A bulk donor with Rashba coupling, in an in-plane Zeeman field

In effective atomic units, H = ½p² + 0.4(σ_xp_y − σ_yp_x) − σ_x − 1/r, with Pauli matrices σ. Enclose E, the lowest level with odd parity under x → −x combined with σ_x and odd parity in z, in the 3D continuum.

Bounds are rounded outwards (lower ones down, upper ones up). Gaps and percentages come from the printed numbers.

Without the attraction, H₀ has the lowest band ½p² − √((0.4p_y − 1)² + (0.4p_x)²). At its minimum the spin lies along the field, and the energy is E₀ = −0.4²/2 − 1 = −1.08. Below, a label (m, spin) stands for its normalized projection on the mirror sector.

Absorbing the coupling into a matrix gauge field costs at most (0.16 + 0.16)/2, so the diamagnetic inequality in z > 0 gives E ≥ −0.125 − 0.16 − 1 = −1.285. Giving 0.275p² to the attraction puts its lowest level in this sector, n = 2, at −0.125/0.55. Then the band of H₀ − 0.275p² starts at −0.4²/0.9 − 1 = −53/45. Together, E ≥ −1.40506. From above, the trial function r e^(−λr) with nℓ, m, spin = 2p, 0, ↑ has ⟨H⟩ = 0.5λ² − 0.5λ + 1, and λ = 0.5 gives E ≤ 0.875.

To prove E ≥ ε, show that H − ε has no negative eigenvalue. For a share t of the kinetic energy, write H − ε = [t(p² + λ²)/2 − 1/r] + W. The bracket is diagonal in the Sturmians, which are Coulomb functions with the common exponent λ and ⟨1/r⟩ = 1. Its entries are tλn − 1, with n = radial nodes + ℓ + 1, so only the first few are negative. If W ≥ 0, then W ≥ WP(PWP)⁻¹PW for any projector P (Aronszajn), and with P on a few Sturmians that leaves a finite matrix. For one function φ, with w = ⟨s, Wφ⟩ on each Sturmian s, the determinant changes sign, so that one negative eigenvalue is lifted, if ⟨φ, Wφ⟩ + Σw²/(tλn − 1) < 0. Sturmians left out of a table have w = 0.

Take t = 0.45, λ = 0.8 and ε = −1.29. Then the band of H₀ − 0.225p² starts at −0.4²/1.1 − 1 = −63/55. That is at least ε + tλ²/2 = −1.146, so W ≥ 0. For the single Sturmian φ with nℓ, m, spin = 2p, 0, ↑,
  Wφ = [0.88/r + 0.97 + 0.4(σ_xp_y − σ_yp_x) − σ_x]φ.
The table has each operator's element between s and φ at λ = 1. By scaling, w is their sum with the weights 0.97/0.8 = 1.2125, 0.4 and −1/0.8 = −1.25, plus 0.88 for s = φ.
s (nℓ, m, spin) | overlap | σ_xp_y − σ_yp_x | σ_x | w | tλn − 1 | w²/(tλn − 1)
2p, 0, ↑ | 2 | 0 | −2 | 5.805 | −0.28 | −120.4
3p, 0, ↑ | −1 | 0 | 1 | −2.463 | 0.08 | 75.83
3d, 1, ↓ | 0 | −√2 | 0 | −0.5657 | 0.08 | 4.000
The last column and ⟨φ, Wφ⟩ = 5.805 add up to −35 < 0. That lifts the bracket's only negative entry, so E ≥ −1.29.

Now P takes all Sturmians with n ≤ N. The upper bound is Rayleigh–Ritz's in the same shells, with its own λ, and both are checked in interval arithmetic.
N | functions | λ | t | lower | upper | gap/binding | seconds, given λ
2 | 1 | 0.75 | 0.48 | −1.29 | 0.9 | 37 | 0.009
3 | 4 | 0.65 | 0.43 | −1.232 | −1.057 | 3.0 | 0.01
4 | 10 | 0.65 | 0.35 | −1.198 | −1.100 | 1.7 | 0.01
6 | 35 | 0.65 | 0.26 | −1.164 | −1.1312 | 0.55 | 0.01
8 | 84 | 0.5 | 0.276 | −1.1455 | −1.1376 | 0.13 | 0.03
11 | 220 | 0.6 | 0.21 | −1.13936 | −1.139071 | 0.0049 | 0.07
15 | 560 | 0.5 | 0.25 | −1.1391555 | −1.1391531 | 4.1e-5 | 0.4
The binding energy obeys 0.0591531 ≤ E₀ − E ≤ 0.0591555, and relative gaps use its lower end. The earlier lower bounds fall short of the best upper one by 247% (diamagnetic inequality), 450% (shared kinetic energy) and 255% (one-function projection).

Keeping only the lowest angular momenta, at N = 11 and the same λ, with t searched afresh:
max ℓ | its weight in ψ at N = 15 (uncertified) | lower | upper
1 | 3.5e-4 | −1.29 | 0.9
2 | 0.1755 | −1.231 | −1.057
3 | 0.2870 | −1.201 | −1.101
4 | 0.2482 | −1.176 | −1.122
5 | 0.1547 | −1.162 | −1.1318

The best Ritz function's moments (uncertified), with the first trial's in brackets, are ⟨1/r⟩ ≈ 0.118 (0.250), ⟨r⟩ ≈ 9.86 (5.00), ⟨σ_xp_y − σ_yp_x⟩ ≈ −0.417 (0) and ⟨σ_x⟩ ≈ 0.997 (−1.00).

Varying the Zeeman field:
Zeeman field | E₀ | binding at least | at most
0 | −0.08 | 0.159586 | 0.159600
0.5 | −0.58 | 0.062386 | 0.062400
1 | −1.08 | 0.059153 | 0.059156
2 | −2.08 | 0.057392 | 0.057432
4 | −4.08 | 0.056478 | 0.056532

The sector's lowest level of H + gσ_x is concave in g, and its slope is the mean ⟨σ_x⟩. So the chords between lower bounds at ±g and E ≤ −1.1391531 enclose that mean.
g | lower at g | lower at −g | mean ≥ | ≤
0.3 | −0.8405818 | −1.4383606 | 0.9952 | 0.9974
0.03 | −1.1092606 | −1.1690563 | 0.99641 | 0.99678
0.003 | −1.1361658 | −1.1421453 | 0.9957 | 0.9974